CH₃ torsion in propen-2-ol: the A–E splitting

The CH₃ group of propen-2-ol (SMILES C=C(C)O), with the dihedral C(also bonded to H and H)–C–O–H near 0°, turns about its C–C bond. In cm⁻¹, on 2π-periodic functions,

H = −5.61 d²/dφ² + V, V = 749(1 − cos 3φ)/2 − 19(1 − cos 6φ)/2.

V was fitted to MP2/def2-TZVP energies along a relaxed scan, and F = 5.61 comes from the reduced moment of inertia; the rounded numbers define H.

H mixes the waves exp(imφ) only within a class of m modulo 3. Let E_A and E_E be the lowest levels for m ≡ 0 and m ≡ 1, and bound δ = E_E − E_A. All claims are about this model, not about experiment.

Bounds, including derived ones, are rounded outwards (lower ones down, upper ones up). Widths, ratios and the difference of two Ritz values come from the printed numbers.

With c = cos 3φ, V = 355.5 − 374.5c + 19c² ≥ 0. The positive function exp(bc) has local energy Hψ/ψ = V + 50.49(bc − b²(1 − c²)). At b = 1.7 that is 209.5839 − 288.667c + 164.9161c², least at c = 0.875, so by Barta's inequality both levels are at least 83.26.

In plane waves the diagonal is 5.61m² + 365, and m is coupled to m ± 3 by −187.25 and to m ± 6 by 4.75. For E_E keep the 5 waves m = −5, −2, 1, 4, 7, whose diagonal entries are 505.25, 387.44, 370.61, 454.76, 639.89. The lowest eigenvector of this block is about (0.254, 0.574, 0.654, 0.401, 0.132), and gives E_E ≤ 94.5.

Since V ≥ 0 and E_E ≤ 94.5, on the omitted waves H − E_E is at least the diagonal matrix 5.61m² − 94.5, which is 264.54 at m = −8, 466.5 at m = 10, 584.31 at m = −11 and 853.59 at m = 13, and larger beyond. Eliminating them (a Schur complement) therefore takes at most Σₘ H_am H_mb/(5.61m² − 94.5) from the block, as a matrix in a and b. The corners lose 187.25²/264.54 + 4.75²/584.31 = 132.58 at m = −5 and 187.25²/466.5 + 4.75²/853.59 = 75.187 at m = 7; the off-diagonal entries beside them lose −3.36 and −1.91, and the diagonal loses 0.0853 at m = −2 and 0.0484 at m = 4. With 82.1 subtracted from its diagonal, the lowered block has the positive pivots 290.6, 188.9, 108.7, 65.73, 3.8. So E_E ≥ 82.1.

Keeping more waves of least |m| in each class gives:

waves | E_A | E_E | δ | width/final δ | time
1 | ≤ 365.0 | ≤ 370.7 | no bound | – | <1 ms
3 | [−162, 127] | [−3140, 131] | [−3267, 293] | 8700000 | 8 ms
5 | [85.93, 93.25] | [82.1, 94.5] | [−12, 9] | 51000 | 20 ms
7 | [89.79, 90.01] | [89.71, 90.11] | [−0.30, 0.32] | 1500 | 30 ms
9 | [89.8661, 89.8689] | [89.8654, 89.8721] | [−0.0035, 0.0060] | 23 | 40 ms
11 | [89.866776, 89.866793] | [89.867178, 89.867230] | [0.000385, 0.000454] | 0.17 | 70 ms
13 | [89.866779542, 89.866779580] | [89.86718820, 89.86718837] | [0.00040862, 0.00040883] | 0.00051 | 90 ms
15 | [89.8667795471, 89.8667795472] | [89.8671882268, 89.8671882271] | [0.0004086796, 0.0004086800] | 9.8×10⁻⁷ | 100 ms

With 1 wave the omitted floor, 50.49 at |m| = 3, is not above the rounded upper bound 365, so E_A has no Schur bound. Barta's bound misses E_A by 6.6, or 16000 times δ, and the Schur bound overtakes it with 5 waves. The two levels' brackets separate with 11 waves. The difference of two Ritz values is no bound: with 9 waves it is 0.0032. For propen-2-ol the splitting is 12.251 to 12.252 MHz, 7.28×10⁻⁵ of the free rotor's value 5.61 cm⁻¹.

Changing one thing at a time:

change | waves | E_A | δ | lower end/0.0004086796
CD₃ (F = 2.98) | 19 | [65.984, 65.985] | [1.261×10⁻⁶, 1.262×10⁻⁶] | 0.00309
CT₃ (F = 2.11) | 21 | [55.691, 55.692] | [2.320×10⁻⁸, 2.321×10⁻⁸] | 5.68×10⁻⁵
cos 6φ term dropped | 15 | [93.962, 93.963] | [0.000350314, 0.000350321] | 0.857
coefficient 749 lowered to 640 | 13 | [82.234, 82.235] | [0.001163, 0.001164] | 2.85
coefficient 749 raised to 860 | 15 | [97.057, 97.058] | [0.0001505, 0.0001506] | 0.368

Without the term in cos 6φ H is Mathieu's operator with q = 749/50.49 ≈ 14.8346. The deep-well formula 302.94·√(2/π)·q^(3/4)·exp(−4√q) gives 0.0003723, which is 1.06 times the certified 0.000350314.

Gaps and ratios use the printed bounds unless stated. Intermediate decimals and uncertified values are each rounded from full precision. The final splitting is the row with 15 waves.